Weighted clusters for the spin-1/2 ring-exchange model on a modulated body-centred cubic lattice, J = (1, 0.4, 1, 0.2), K = 0.1

Spins 1/2 sit on an infinite body-centred cubic lattice with a periodic pattern of couplings. Its 3D cell has four sites (A1 to A4), and A2(1,1,0) is A2 shifted by (1,1,0) cells. Each cell's 16 bonds form four classes of equivalent bonds:
class 1, J₁ = 1: A1–A4, A2–A3 (making dimers)
class 2, J₂ = 0.4: A1–A2, A1–A2(1,1,0), A3–A4(0,0,−1), A3–A4(−1,−1,−1) (making chains)
class 3, J₃ = 1: A1–A4(−1,−1,0), A2–A3(−1,−1,0) (making dimers)
class 4, J₄ = 0.2: A1–A1(1,0,0), A1–A1(0,1,0), A2–A2(1,0,0), A2–A2(0,1,0), A3–A3(1,0,0), A3–A3(0,1,0), A4–A4(1,0,0), A4–A4(0,1,0) (making sheets)
At these couplings classes 1 and 3 are also equivalent to each other, but only symmetries that keep each class are used.
H = Σ J Sᵢ·Sⱼ + K Σ R counts each bond once, with K = 0.1 and ħ = 1. Each cell has a term R on the rings A1–A2–A3–A2(1,1,0), A1–A2(1,1,0)–A1(1,1,0)–A4, A1–A4(−1,−1,0)–A3(0,0,1)–A4 and A2–A3(−1,−1,0)–A4(−1,−1,−1)–A3. It is the cyclic permutation of the four spins plus its inverse. Bound the ground-state energy per site, e.

Bounds are rounded outwards (lower ones down, upper ones up). Unless stated otherwise, gaps and percentages come from the printed numbers.

Let c₁, c₂, c₃, c₄ be the means of ⟨S·S⟩ over each class and r that of ⟨R⟩ over the rings. Then e = 0.5 c₁ + 0.4 c₂ + 0.5 c₃ + 0.4 c₄ + 0.1 r. One bond has S·S = −3/4, 1/4 at total spin 0, 1, with levels −0.75, 0.25 in classes 1 and 3; −0.3, 0.1 in class 2; −0.15, 0.05 in class 4. R lies between −2 and 2. Term by term, e ≥ −0.75 − 0.3 − 2 × 0.15 − 0.2 = −1.5500.

Any state bounds e from above. These repeat a unit along the given cell vectors, perhaps with commuting or disjoint gates on top, so that interval arithmetic can evaluate them on the infinite lattice.
optimized unit | repeated by | e ≤
eight unentangled spins | (1,1,0) (1,−1,0) (0,0,1) | −0.45 + 10⁻⁶
two 12-site clusters | (2,0,0) (1,3,0) (0,0,1) | −0.5318
one 16-site cluster joined by four 4-site gates | (2,0,0) (1,1,−1) (0,2,0) | −0.5498

For Anderson's cluster bound, spread one cell's total couplings, 2 for c₁, 1.6 for c₂, 2 for c₃, 1.6 for c₄ and 0.4 for r, over the matching terms in a cluster, to make an operator W. Averaged over its symmetry copies, ⟨W⟩ = 4e in the ground state, so e ≥ λ/4 for its lowest eigenvalue λ. The weights can be tuned, and other terms added with weights that cancel over equivalent places, since neither changes that average. These are six of 48 clusters tried with tuned weights, each the best trade-off of bound and simplicity in its size range, except V, picked as a weaker contrast:
I, A1 with five of its eight neighbours and one further site: A1, A2, A4(−1,−1,0), A1(−1,0,0), A1(0,−1,0), A1(−1,−1,0), A4
II, a square with four of its 22 neighbours: A1, A2, A3, A2(1,1,0), A3(−1,−1,0), A4(−1,−1,−1), A2(1,0,0), A2(0,1,0)
III, A1 with its eight neighbours and two further sites: A1, A2, A4(−1,−1,0), A1(−1,0,0), A1(0,−1,0), A1(−1,−1,0), A2(1,1,0), A4, A1(1,0,0), A1(0,1,0), A1(1,1,0)
IV, A1 with its eight neighbours and four further sites: A1, A2, A4(−1,−1,0), A1(−1,0,0), A1(0,−1,0), A1(−1,−1,0), A2(1,1,0), A4, A1(1,0,0), A1(0,1,0), A1(1,1,0), A4(−1,0,0), A4(0,−1,0)
V, a class-2 bond with eleven of its 14 neighbours: A1, A2, A1(−1,−1,0), A4(−1,−1,0), A2(1,1,0), A1(−1,0,0), A1(0,−1,0), A2(1,0,0), A2(0,1,0), A1(1,0,0), A1(0,1,0), A2(−1,0,0), A2(0,−1,0)
VI, a class-1 bond with twelve of its 14 neighbours and two further sites: A1, A4, A1(1,1,0), A4(−1,−1,0), A3(0,0,1), A2(1,1,0), A1(−1,−1,0), A4(1,1,0), A1(1,0,0), A1(0,1,0), A4(−1,0,0), A4(0,−1,0), A1(−1,0,0), A1(0,−1,0), A4(1,0,0), A4(0,1,0)

The table has certified lower bounds on e, with the number of free weights in brackets. The gap is from a row's best bound to the best trial state's energy, relative to 0.5748, that state's depth below the infinite-temperature energy 0.025.
cluster | sites | bonds by class | equal weights | tuned weights | added pair terms | added four-site terms | gap | seconds
I | 7 | 2+2+1+4 | −0.6933 | −0.6765 (3) | −0.6648 (4) | none free | 20% | <0.1
II | 8 | 1+4+2+4 | −0.6734 | −0.6568 (6) | −0.6568 (9) | −0.6568 (27) | 19% | 0.2
III | 11 | 2+4+2+8 | −0.6665 | −0.6251 (9) | −0.6216 (20) | −0.6211 (53) | 12% | 14
IV | 13 | 4+4+4+12 | −0.6905 | −0.6229 (13) | −0.6182 (28) | not run | 12% | 6
V | 13 | 1+9+1+12 | −0.8198 | −0.7074 (10) | −0.6928 (27) | not run | 25% | 6
VI | 16 | 7+4+4+16 | −0.7030 | −0.6235 (7) | −0.6161 (14) | not run | 12% | 23
On VI, tuned weights close 52% of the gap from −0.7030 and added pair terms 4.8%. The 11 sites of III beat the 13 of V by 0.0717.

Number the sites of IV from 1 to 13. Each row's terms share its weight evenly.
for | terms | equal weight | mean in a ground state of that W | tuned weight
c₁ | 1–8 | 0.5 | −0.241 | 1.48
c₁ | 3–6 | 0.5 | −0.420 | 0.41
c₁ | 4–12, 5–13 | 1 | −0.488 | 0.11
c₂ | 1–2 | 0.4 | −0.159 | 0.58
c₂ | 1–7 | 0.4 | −0.159 | 0.58
c₂ | 2–6 | 0.4 | −0.296 | 0.22
c₂ | 7–11 | 0.4 | −0.296 | 0.22
c₃ | 1–3 | 0.5 | −0.241 | 1.48
c₃ | 8–11 | 0.5 | −0.420 | 0.41
c₃ | 9–13, 10–12 | 1 | −0.488 | 0.11
c₄ | 1–4, 1–5 | 4/15 | −0.217 | 0.82
c₄ | 1–9, 1–10 | 4/15 | −0.217 | 0.82
c₄ | 3–12, 3–13 | 4/15 | −0.120 | 0.12
c₄ | 4–6, 5–6 | 4/15 | −0.226 | −0.14
c₄ | 8–12, 8–13 | 4/15 | −0.120 | 0.12
c₄ | 9–11, 10–11 | 4/15 | −0.226 | −0.14
r | 6–2–1–3 | 0.2 | −1.150 | 0.2
r | 1–7–11–8 | 0.2 | −1.150 | 0.2
Equal weights let c₃ be −0.488 on 9–13 but −0.241 on the equivalent 1–3. Tuning gives these two terms the weights 0.055 and 1.5, and both means become −0.398 in a mixture of the tuned W's lowest states. For total Sᶻ = 1/2, 3/2, 5/2, 7/2, 9/2, W's lowest levels are −2.4912, −2.4912, −2.4641, −2.3731, −2.2536, and no other sector goes below the least of them. With these rounded weights, interval Cholesky factorization proves W ≥ −2.4913, so e ≥ −0.6229.

That optimum still tells apart operators that the lattice makes equivalent. Added terms equalize the sets (a) and (b) in turn, each the best of up to four tried, using six of the 15 further free weights.
set | added terms | mean just before its turn | weight
(a) | S·S on 1–6 | 0.226 | 0.45
(a) | S·S on 1–11 | 0.226 | 0.46
(a) | S·S on 2–7 | 0.229 | 0.09
(a) | S·S on 3–8 | 0.210 | −1.25
(a) | S·S on 4–10, 5–9 | 0.241 | 0.25
(b) | S·S on 1–12, 1–13 | 0.193 | −0.41
(b) | S·S on 3–4, 3–5 | 0.201 | 0.21
(b) | S·S on 8–9, 8–10 | 0.201 | 0.2
The 18 earlier weights are now 1.31, 0.55, 0.14, 0.54, 0.54, 0.26, 0.26, 1.3, 0.56, 0.14, 0.72, 0.71, 0.12, −0.03, 0.11, −0.03, 0.2, 0.2. With this rounding, W ≥ −2.4735, so e ≥ −0.6184, a gain of 0.0045. With unrounded weights, the two steps bring 91% and 9% of the gain. The table's −0.6182 comes from a separate certificate, with all 28 free weights tuned to seven decimals.

The best lower bound is the table's entry for VI with added pair terms, whose certificate isn't printed. So −0.6161 ≤ e ≤ −0.5498, which is 0.0998 to 0.1661 below the unentangled state's −0.45. Diagonalizing 20 sites with periods (2,−1,0) (1,2,0) (0,0,1) gives an uncertified −0.4732, which the upper bound rules out for the infinite lattice.
uncertified mean | optimum of cluster VI | best trial state | difference × coefficient in e
c₁ | −0.3828 | −0.3946 | −0.0059
c₂ | −0.2369 | −0.1901 | 0.0187
c₃ | −0.3974 | −0.3922 | 0.0026
c₄ | −0.2284 | −0.1910 | 0.0150
r | −0.3982 | −0.0408 | 0.0357
The last column adds up to 0.0661, which differs from cluster VI's gap of 0.0663 owing to rounding.

Retuning cluster IV, without added terms, at other values of K gives these bounds, beside some of its uncertified means:
K | e ≥ | r
−0.5 | −1.1240 | 1.53
−0.3 | −0.8478 | 1.16
−0.1 | −0.6587 | 0.65
0.3 | −0.8468 | −1.34
0.5 | −1.1240 | −1.42
0.9 | −1.7017 | −1.47
Used as a trial state at another K, the original ground state has energy e + (r)(K − 0.1), which can't be below that row's bound. Since e ≤ −0.5498, K = 0.5 gives r ≥ (−1.1240 + 0.5498)/0.4 ≥ −1.436 and K = −0.1 gives r ≤ (−0.6587 + 0.5498)/(−0.2) ≤ 0.545.